Local energies for a lattice exciton on a graph of five sites and seven bonds

The bonds ⟨ij⟩ are 1–2, 1–3, 1–4, 2–5, 3–4, 3–5, 4–5. An electron hops with amplitude −t and a hole with −t′. They have energy U on the same site and V on bonded sites. Enclose the lowest eigenvalue E₀ for
  (a) t = 2; t′ = 4; U = −2; V = −1
  (b) t = 1; t′ = 2; U = −12; V = 0

Bounds are rounded outwards (lower ones down, upper ones up). Percentages come from the rounded numbers as printed.

(a) Let ψ depend on the particles' sites, in the order named. No off-diagonal element is positive, so by Perron–Frobenius some ground state is nonnegative and has every symmetry. Up to the site permutations (1 5) and (3 4), the amplitudes (with their weights) are ψ₁ on [1,1] (2), ψ₂ on [1,2] (2), ψ₃ on [1,3] (4), ψ₄ on [1,5] (2), ψ₅ on [2,1] (2), ψ₆ on [2,2] (1), ψ₇ on [2,3] (2), ψ₈ on [3,1] (4), ψ₉ on [3,2] (2), ψ₁₀ on [3,3] (2), ψ₁₁ on [3,4] (2). The weight w counts the configurations that share an amplitude. H is symmetric for the squared norm Σ wψ², and ⟨H⟩ = Σ wψ(Hψ)/Σ wψ². On the amplitudes, H acts as
  (Hψ)₁ = −2ψ₁ − 4ψ₂ − 8ψ₃ − 2ψ₅ − 4ψ₈
  (Hψ)₂ = −4ψ₁ − ψ₂ − 4ψ₄ − 2ψ₆ − 4ψ₉
  (Hψ)₃ = −4ψ₁ − 5ψ₃ − 4ψ₄ − 2ψ₇ − 2ψ₁₀ − 2ψ₁₁
  (Hψ)₄ = −4ψ₂ − 8ψ₃ − 2ψ₅ − 4ψ₈
  (Hψ)₅ = −2ψ₁ − 2ψ₄ − ψ₅ − 4ψ₆ − 8ψ₇
  (Hψ)₆ = −4ψ₂ − 8ψ₅ − 2ψ₆
  (Hψ)₇ = −4ψ₃ − 8ψ₅ − 4ψ₇
  (Hψ)₈ = −2ψ₁ − 2ψ₄ − 3ψ₈ − 4ψ₉ − 4ψ₁₀ − 4ψ₁₁
  (Hψ)₉ = −4ψ₂ − 8ψ₈ − 2ψ₉
  (Hψ)₁₀ = −4ψ₃ − 8ψ₈ − 2ψ₁₀ − 6ψ₁₁
  (Hψ)₁₁ = −4ψ₃ − 8ψ₈ − 6ψ₁₀ − ψ₁₁
The row sums are −20, −15, −19, −18, −17, −14, −16, −19, −14, −20, −19, so E₀ ≥ −20 (Gershgorin).

For any positive ψ, the lowest level is a weighted average of the entry-by-entry ratios Hψ/ψ, as the overlap of ψ with that nonnegative ground state shows. So the least ratio is a lower bound (Barta), while ⟨H⟩ is an upper bound. ψ = (14, 9, 14, 12, 9, 7, 9, 14, 9, 16, 16) gives Hψ = (−250, −163, −256, −222, −161, −122, −164, −258, −166, −296, −280), with ratios of about −17.86, −18.11, −18.29, −18.5, −17.89, −17.43, −18.22, −18.43, −18.44, −18.5, −17.5. The least gives E₀ ≥ −37/2 = −18.5, and ⟨H⟩ = (−7000 − 2934 − 14336 − 5328 − 2898 − 854 − 2952 − 14448 − 2988 − 9472 − 8960)/(392 + 162 + 784 + 288 + 162 + 49 + 162 + 784 + 162 + 512 + 512) ≤ −18.1834.

ψ = (63, 42, 64, 56, 40, 31, 41, 65, 43, 74, 71) gives Hψ = (−1146, −752, −1168, −1020, −730, −550, −740, −1185, −774, −1350, −1291), with ratios of about −18.19, −17.90, −18.25, −18.21, −18.25, −17.74, −18.05, −18.23, −18, −18.24, −18.18. The least gives E₀ ≥ −73/4 = −18.25, and ⟨H⟩ = (−144396 − 63168 − 299008 − 114240 − 58400 − 17050 − 60680 − 308100 − 66564 − 199800 − 183322)/(7938 + 3528 + 16384 + 6272 + 3200 + 961 + 3362 + 16900 + 3698 + 10952 + 10082) ≤ −18.1890.

Hence −18.25 ≤ E₀ ≤ −18.1890, a gap of 0.38% of the trial energy's depth below the best unsymmetrized configuration (at −2). Numerically (uncertified) E₀ ≈ −18.1899, so the lower bound has 99% of the slack.

(b) Now
  (Hψ)₁ = −12ψ₁ − 2ψ₂ − 4ψ₃ − ψ₅ − 2ψ₈
  (Hψ)₂ = −2ψ₁ − 2ψ₄ − ψ₆ − 2ψ₉
  (Hψ)₃ = −2ψ₁ − 2ψ₃ − 2ψ₄ − ψ₇ − ψ₁₀ − ψ₁₁
  (Hψ)₄ = −2ψ₂ − 4ψ₃ − ψ₅ − 2ψ₈
  (Hψ)₅ = −ψ₁ − ψ₄ − 2ψ₆ − 4ψ₇
  (Hψ)₆ = −2ψ₂ − 4ψ₅ − 12ψ₆
  (Hψ)₇ = −2ψ₃ − 4ψ₅ − 2ψ₇
  (Hψ)₈ = −ψ₁ − ψ₄ − ψ₈ − 2ψ₉ − 2ψ₁₀ − 2ψ₁₁
  (Hψ)₉ = −2ψ₂ − 4ψ₈ − ψ₉
  (Hψ)₁₀ = −2ψ₃ − 4ψ₈ − 12ψ₁₀ − 3ψ₁₁
  (Hψ)₁₁ = −2ψ₃ − 4ψ₈ − 3ψ₁₀
The row sums are −21, −7, −9, −9, −8, −18, −8, −9, −7, −21, −9, so E₀ ≥ −21.

ψ = (3, 1, 1, 1, 1, 2, 1, 1, 1, 3, 1) gives Hψ = (−45, −12, −15, −9, −12, −30, −8, −15, −7, −45, −15), with ratios −15, −12, −15, −9, −12, −15, −8, −15, −7, −15, −15. The least gives E₀ ≥ −15, and ⟨H⟩ = (−270 − 24 − 60 − 18 − 24 − 60 − 16 − 60 − 14 − 270 − 30)/(18 + 2 + 4 + 2 + 2 + 4 + 2 + 4 + 2 + 18 + 2) = −141/10 = −14.1.

ψ = (64, 14, 21, 12, 11, 28, 7, 22, 9, 78, 25) gives Hψ = (−935, −198, −304, −167, −160, −408, −100, −322, −125, −1141, −364), with ratios of about −14.61, −14.14, −14.48, −13.92, −14.55, −14.57, −14.29, −14.64, −13.89, −14.63, −14.56. The least gives E₀ ≥ −161/11 ≥ −14.6364, and ⟨H⟩ = (−119680 − 5544 − 25536 − 4008 − 3520 − 11424 − 1400 − 28336 − 2250 − 177996 − 18200)/(8192 + 392 + 1764 + 288 + 242 + 784 + 98 + 1936 + 162 + 12168 + 1250) ≤ −14.5876.

Hence −14.6364 ≤ E₀ ≤ −14.5876, a gap of 1.9% of the trial energy's depth below the best unsymmetrized configuration (at −12). Numerically E₀ ≈ −14.5892, so the lower bound has 97% of the slack.